Is there a gap in a qutrit chain with the moves 01 ↔ 10, 02 ↔ 20 and 12 ↔ 21?

Each site of an infinite chain has the states |0⟩, |1⟩, |2⟩, and H = Σhᵢ, where hᵢ acts on 2 consecutive sites as P₁ + P₂ + P₃ + P₄, with orthogonal projectors on
P₁: 2|01⟩ − 3|10⟩
P₂: 3|02⟩ − |20⟩
P₃: 2|12⟩ − 3|21⟩
P₄: the span of |11⟩, |22⟩
Bound Δ, the infimum of the positive spectrum over all finite defects and domain walls between zero-energy states.

All bounds are rounded outwards (lower ones down, upper ones up). The percentage width comes from the printed bounds, as does the percentage after “at least”, which is rounded down.

The moves conserve the counts N(1) and N(2). Up to period 3, the repeating pattern on which no term acts is 0.

Upper bounds. H maps a finite defect in such patterns only to other shapes and positions of it, and any positive level among these is at least Δ (z is the Bloch phase per step, tried at ±1). A search of hundreds of defects for low levels gave these examples:
- …000 2 000… only hops, in steps of 1. On it 10H = 10 − 3z − 3z⁻¹. At z = 1 this is 2/5.
- …000 1 000… only hops, in steps of 1. On it 13H = 13 − 6z − 6z⁻¹. At z = 1 this is 1/13.

On 3 sites, h₁+h₂ splits the strings on which it acts into connected classes:
001 010 100: [[4,−6,0], [−6,13,−6], [0,−6,9]]/13, eigenvalues 0, 7/13, 19/13
002 020 200: [[9,−3,0], [−3,10,−3], [0,−3,1]]/10, eigenvalues 0, 7/10, 13/10
011 101 110 (and 2 more with this spectrum): [[17,−6,0], [−6,13,−6], [0,−6,22]]/13, eigenvalues 7/13, 19/13, 2
012 021 102 120 201 210: [[80,−60,−60,0,0,0], [−60,207,0,0,−39,0], [−60,0,207,−39,0,0], [0,0,−39,53,0,−60], [0,−39,0,0,53,−60], [0,0,0,−60,−60,180]]/130, characteristic polynomial x(x − 2)(338x² − 676x + 189)², eigenvalues 0, (26 − √298)/26 (×2), (26 + √298)/26 (×2), 2
022 202 220: [[19,−3,0], [−3,10,−3], [0,−3,11]]/10, eigenvalues 7/10, 13/10, 2
111 (and 1 more with this spectrum): 2

Lower bounds. Let εₘ be the least nonzero level of m consecutive terms with open ends. Terms more than 1 apart commute, so their products are ≥ 0, and ‖h‖ ≤ 1. Squaring the block and adding its translates, as Knabe did, then gives Δ ≥ (mεₘ − 1)/(m − 1), which no length below makes positive. More flexibly, a semidefinite program makes Σᵢⱼhᵢhⱼ/(m − |i − j|) − γΣhᵢ/m + Y⊗1 − 1⊗Y ≥ 0 on the block, where Y acts on the excited states of m − 1 terms, within each class of strings that they connect. Over all translates Y cancels and only distant products are missing, so H² ≥ γH and Δ ≥ γ.
m | largest matrix | εₘ ≥ | in the class of | unknowns in Y | γ | seconds
2 | 6 | 0.3360 | 012 | 5 | fails (≈ −0.33) | 0.03
3 | 12 | 0.1784 | 0012 | 47 | 0.0220 | 0.09
4 | 30 | 0.1235 | 00012 | 339 | 0.0769230 | 0.2
5 | 90 | 0.0996 | 000012 | – | not run | 0.05
6 | 210 | 0.0877 | 0000012 | – | not run | 0.4

What mattered at m = 4. Each version of that inequality is limited by a worst block state (uncertified), whose products at distance 0, 1, … add up to about the best γ, in units of its energy. With Y = 0 it has 23, 43, 27, 7% of its energy on successive terms, whereas Y forces equal shares.
version | % of its energy in the leading parts of h | products by distance | γ
Y = 0 | P₁: 70, P₃: 29, P₂: 1 | 1.000, −1.172, 0.008, 0.001 | none
no products beyond distance 1 | P₂: 36, P₁: 35, P₃: 29 | 1.000, −1.031 | none
full | P₁: 100 | 1.0000, −0.9231, ≈0, ≈0 | 0.0769230

So 0.0769230 ≤ Δ ≤ 1/13, a width of under 0.001% of the upper bound. The level ε₆ exceeds Δ by at least 14%.